Anticommuting sets for a multi-spin Ising model in a transverse field on a graph of seven sites and eleven bonds

Each site has a spin ½ with Pauli matrices X, Y, Z, and a string is a product of these. Enclose the lowest eigenvalue E₀ of
  (a) H = −3Z₁Z₂Z₃Z₄ − 3Z₁Z₂Z₃Z₅ − Z₂Z₃Z₄Z₅ + Z₂Z₄Z₅Z₆ − Z₂Z₄Z₅Z₇ − 3Z₃Z₄Z₅Z₇ − 3Z₃Z₄Z₆ − 3Z₃Z₅Z₆ − 3Z₄Z₅Z₆Z₇ − 5X₁ − 5X₂ − 5X₃ − 2X₄ − 2X₅ − 5X₆ − 2X₇
  (b) H = −3Z₁Z₂Z₃Z₄ − 3Z₁Z₂Z₃Z₅ − 3Z₂Z₃Z₄Z₅ + Z₂Z₄Z₅Z₆ + Z₂Z₄Z₅Z₇ + 3Z₃Z₄Z₅Z₇ + Z₃Z₄Z₆ + Z₃Z₅Z₆ − 3Z₄Z₅Z₆Z₇ − 5X₁ − X₂ − 4X₃ − 4X₄ − 4X₅ − X₆ − 4X₇

Bounds are rounded outwards (lower ones down, upper ones up). Percentages come from the rounded numbers as printed.

(a) Giving each term its own lowest eigenvalue, E₀ ≥ −47. These terms anticommute:
  Z₁Z₂Z₃Z₄ with X₁, X₂, X₃, X₄
  Z₁Z₂Z₃Z₅ with X₁, X₂, X₃, X₅
  Z₂Z₃Z₄Z₅ with X₂, X₃, X₄, X₅
  Z₂Z₄Z₅Z₆ with X₂, X₄, X₅, X₆
  Z₂Z₄Z₅Z₇ with X₂, X₄, X₅, X₇
  Z₃Z₄Z₅Z₇ with X₃, X₄, X₅, X₇
  Z₃Z₄Z₆ with X₃, X₄, X₆
  Z₃Z₅Z₆ with X₃, X₅, X₆
  Z₄Z₅Z₆Z₇ with X₄, X₅, X₆, X₇
A sum Σ aP of mutually anticommuting strings squares to Σ a², so it is at least −√(Σ a²). Splitting the terms into such groups,
  −5X₁ − 3Z₁Z₂Z₃Z₄ ≥ −√(25 + 9) = −√34
  −5X₂ − 3Z₁Z₂Z₃Z₅ ≥ −√(25 + 9) = −√34
  −5X₃ − 3Z₃Z₄Z₆ ≥ −√(25 + 9) = −√34
  −2X₄ − Z₂Z₄Z₅Z₇ ≥ −√(4 + 1) = −√5
  −2X₅ − 3Z₃Z₅Z₆ ≥ −√(4 + 9) = −√13
  −5X₆ − 3Z₄Z₅Z₆Z₇ ≥ −√(25 + 9) = −√34
  −2X₇ − 3Z₃Z₄Z₅Z₇ ≥ −√(4 + 9) = −√13
  −Z₂Z₃Z₄Z₅ + Z₂Z₄Z₅Z₆ ≥ −2 (term by term)
and E₀ ≥ −2 − √5 − 2√13 − 4√34 ≥ −34.7710.

Putting a = ⟨P⟩ gives Σ⟨P⟩² ≤ 1 on any such set. These inequalities can be added with weights, even where the sets overlap. The weighted sets
  6 × {Z₁Z₂Z₃Z₄, X₁}
  2 × {Z₁Z₂Z₃Z₅, X₁}
  4 × {Z₁Z₂Z₃Z₅, X₂}
  2 × {Z₂Z₃Z₄Z₅, X₂}
  6 × {Z₃Z₄Z₆, X₆}
  3 × {Z₃Z₅Z₆, X₃}
  2 × {Z₃Z₅Z₆, X₆}
  2 × {Z₂Z₄Z₅Z₆, X₂}
  2 × {Z₂Z₄Z₅Z₇, X₇}
  5 × {Z₃Z₄Z₅Z₇, X₃}
  1 × {Z₃Z₄Z₅Z₇, X₇}
  3 × {Z₄Z₅Z₆Z₇, X₄}
  3 × {Z₄Z₅Z₆Z₇, X₅}
add up to 6⟨Z₁Z₂Z₃Z₄⟩² + 6⟨Z₁Z₂Z₃Z₅⟩² + 2⟨Z₂Z₃Z₄Z₅⟩² + 2⟨Z₂Z₄Z₅Z₆⟩² + 2⟨Z₂Z₄Z₅Z₇⟩² + 6⟨Z₃Z₄Z₅Z₇⟩² + 6⟨Z₃Z₄Z₆⟩² + 5⟨Z₃Z₅Z₆⟩² + 6⟨Z₄Z₅Z₆Z₇⟩² + 8⟨X₁⟩² + 8⟨X₂⟩² + 8⟨X₃⟩² + 3⟨X₄⟩² + 3⟨X₅⟩² + 8⟨X₆⟩² + 3⟨X₇⟩² ≤ 41. By Cauchy–Schwarz, with each squared coupling divided by its coefficient in that sum,
  ⟨H⟩² ≤ 41·(9/6 + 9/6 + 1/2 + 1/2 + 1/2 + 9/6 + 9/6 + 9/5 + 9/6 + 25/8 + 25/8 + 25/8 + 4/3 + 4/3 + 25/8 + 4/3) = 11193/10,
so E₀ ≥ −33.4560.

For an upper bound, start from the state with X₁ = X₂ = X₃ = X₄ = X₅ = X₆ = X₇ = 1. With c = cos θ and s = sin θ, U = exp(iθG/2) has U†PU = cP + i·sPG if P anticommutes with G. Apply U in turn for
  G = Y₃Z₄Z₅Z₇, c₁ = 24/25, s₁ = 7/25
  G = Z₄Z₅Y₆Z₇, c₂ = 24/25, s₂ = 7/25
  G = Y₃Z₄Z₆, c₃ = 24/25, s₃ = 7/25
  G = Z₃Z₅Y₆, c₄ = 40/41, s₄ = 9/41
Only products of the fixed strings have nonzero means in the starting state, so ⟨Z₁Z₂Z₃Z₄⟩ = ⟨Z₁Z₂Z₃Z₅⟩ = ⟨Z₂Z₃Z₄Z₅⟩ = ⟨Z₂Z₄Z₅Z₆⟩ = ⟨Z₂Z₄Z₅Z₇⟩ = 0, ⟨Z₃Z₄Z₅Z₇⟩ = s₁c₃ = 168/625, ⟨Z₃Z₄Z₆⟩ = c₁s₃c₄ = 1344/5125, ⟨Z₃Z₅Z₆⟩ = c₂c₃s₄ = 5184/25625, ⟨Z₄Z₅Z₆Z₇⟩ = s₂c₄ = 56/205, ⟨X₁⟩ = ⟨X₂⟩ = 1, ⟨X₃⟩ = c₁c₃c₄ = 4608/5125, ⟨X₄⟩ = c₁c₂c₃ = 13824/15625, ⟨X₅⟩ = c₁c₂c₄ = 4608/5125, ⟨X₆⟩ = c₂c₃c₄ = 4608/5125, ⟨X₇⟩ = c₁c₂ = 576/625. This gives ⟨H⟩ = −3·(168/625) − 3·(1344/5125) − 3·(5184/25625) − 3·(56/205) − 5 − 5 − 5·(4608/5125) − 2·(13824/15625) − 2·(4608/5125) − 5·(4608/5125) − 2·(576/625) ≤ −27.4216.

Hence −33.4560 ≤ E₀ ≤ −27.4216, a gap of 22% of the trial energy's depth below the spectrum's mean (at 0). Numerically (uncertified) E₀ ≈ −28.8380, so the lower bound has 77% of the slack. In the numerical ground state the sets have Σ⟨P⟩² ≈ 0.96, 0.96, 0.94, 0.86, 0.85, 0.78, 0.85, 0.85, 0.68, 0.77, 0.86, 0.64, 0.64. Equality in the bound would need, among other things, ⟨Z₁Z₂Z₃Z₄⟩ ≈ 0.61, ⟨Z₁Z₂Z₃Z₅⟩ ≈ 0.61 and ⟨Z₃Z₅Z₆⟩ ≈ 0.74, where that state has 0.31, 0.31 and 0.46.

(b) Term by term, E₀ ≥ −42. Grouping the terms,
  −5X₁ − 3Z₁Z₂Z₃Z₄ ≥ −√(25 + 9) = −√34
  −X₂ + Z₂Z₄Z₅Z₆ ≥ −√(1 + 1) = −√2
  −4X₃ − 3Z₁Z₂Z₃Z₅ ≥ −√(16 + 9) = −5
  −4X₄ − 3Z₂Z₃Z₄Z₅ ≥ −√(16 + 9) = −5
  −4X₅ + 3Z₃Z₄Z₅Z₇ ≥ −√(16 + 9) = −5
  −X₆ + Z₃Z₄Z₆ ≥ −√(1 + 1) = −√2
  −4X₇ − 3Z₄Z₅Z₆Z₇ ≥ −√(16 + 9) = −5
  Z₃Z₅Z₆ + Z₂Z₄Z₅Z₇ ≥ −2 (term by term)
and E₀ ≥ −22 − 2√2 − √34 ≥ −30.6594.

The weighted sets
  4 × {Z₁Z₂Z₃Z₄, X₁}
  1 × {Z₁Z₂Z₃Z₅, X₁}
  2 × {Z₁Z₂Z₃Z₅, X₅}
  1 × {Z₂Z₃Z₄Z₅, X₂}
  3 × {Z₂Z₃Z₄Z₅, X₃}
  1 × {Z₃Z₄Z₆, X₆}
  1 × {Z₃Z₅Z₆, X₅}
  1 × {Z₂Z₄Z₅Z₆, X₄}
  1 × {Z₂Z₄Z₅Z₇, X₇}
  1 × {Z₃Z₄Z₅Z₇, X₃}
  3 × {Z₃Z₄Z₅Z₇, X₇}
  3 × {Z₄Z₅Z₆Z₇, X₄}
  1 × {Z₄Z₅Z₆Z₇, X₅}
add up to 4⟨Z₁Z₂Z₃Z₄⟩² + 3⟨Z₁Z₂Z₃Z₅⟩² + 4⟨Z₂Z₃Z₄Z₅⟩² + ⟨Z₂Z₄Z₅Z₆⟩² + ⟨Z₂Z₄Z₅Z₇⟩² + 4⟨Z₃Z₄Z₅Z₇⟩² + ⟨Z₃Z₄Z₆⟩² + ⟨Z₃Z₅Z₆⟩² + 4⟨Z₄Z₅Z₆Z₇⟩² + 5⟨X₁⟩² + ⟨X₂⟩² + 4⟨X₃⟩² + 4⟨X₄⟩² + 4⟨X₅⟩² + ⟨X₆⟩² + 4⟨X₇⟩² ≤ 23. By Cauchy–Schwarz,
  ⟨H⟩² ≤ 23·(9/4 + 9/3 + 9/4 + 1 + 1 + 9/4 + 1 + 1 + 9/4 + 25/5 + 1 + 16/4 + 16/4 + 16/4 + 1 + 16/4) = 897,
so E₀ ≥ −√897 ≥ −29.9500.

For an upper bound, start from the state with X₁ = X₂ = X₃ = X₄ = X₅ = X₆ = X₇ = 1. Apply U in turn for
  G = Y₄Z₅Z₆Z₇, c₁ = 40/41, s₁ = 9/41
  G = Y₂Z₃Z₄Z₅, c₂ = 40/41, s₂ = 9/41
  G = Y₁Z₂Z₃Z₅, c₃ = 40/41, s₃ = 9/41
  G = Y₁Z₂Z₃Z₄, c₄ = 40/41, s₄ = 9/41
Then ⟨Z₁Z₂Z₃Z₄⟩ = c₃s₄ = 360/1681, ⟨Z₁Z₂Z₃Z₅⟩ = s₃c₄ = 360/1681, ⟨Z₂Z₃Z₄Z₅⟩ = s₂ = 9/41, ⟨Z₂Z₄Z₅Z₆⟩ = ⟨Z₂Z₄Z₅Z₇⟩ = ⟨Z₃Z₄Z₅Z₇⟩ = ⟨Z₃Z₄Z₆⟩ = ⟨Z₃Z₅Z₆⟩ = 0, ⟨Z₄Z₅Z₆Z₇⟩ = s₁ = 9/41, ⟨X₁⟩ = c₃c₄ = 1600/1681, ⟨X₂⟩ = ⟨X₃⟩ = c₂c₃c₄ = 64000/68921, ⟨X₄⟩ = c₁c₂c₄ = 64000/68921, ⟨X₅⟩ = c₁c₂c₃ = 64000/68921, ⟨X₆⟩ = ⟨X₇⟩ = c₁ = 40/41. This gives ⟨H⟩ = −3·(360/1681) − 3·(360/1681) − 3·(9/41) − 3·(9/41) − 5·(1600/1681) − 64000/68921 − 4·(64000/68921) − 4·(64000/68921) − 4·(64000/68921) − 40/41 − 4·(40/41) ≤ −24.3109.

Hence −29.9500 ≤ E₀ ≤ −24.3109, a gap of 23% of the trial energy's depth below the spectrum's mean (at 0). Numerically E₀ ≈ −25.5491, so the lower bound has 78% of the slack. In the ground state the sets have Σ⟨P⟩² ≈ 0.90, 0.90, 0.68, 0.68, 0.75, 0.65, 0.66, 0.71, 0.80, 0.70, 0.84, 0.72, 0.72. Equality in the bound would need, among other things, ⟨Z₁Z₂Z₃Z₅⟩ ≈ 0.77, ⟨Z₁Z₂Z₃Z₄⟩ ≈ 0.58 and ⟨Z₃Z₄Z₅Z₇⟩ ≈ −0.58, where that state has 0.39, 0.39 and −0.42.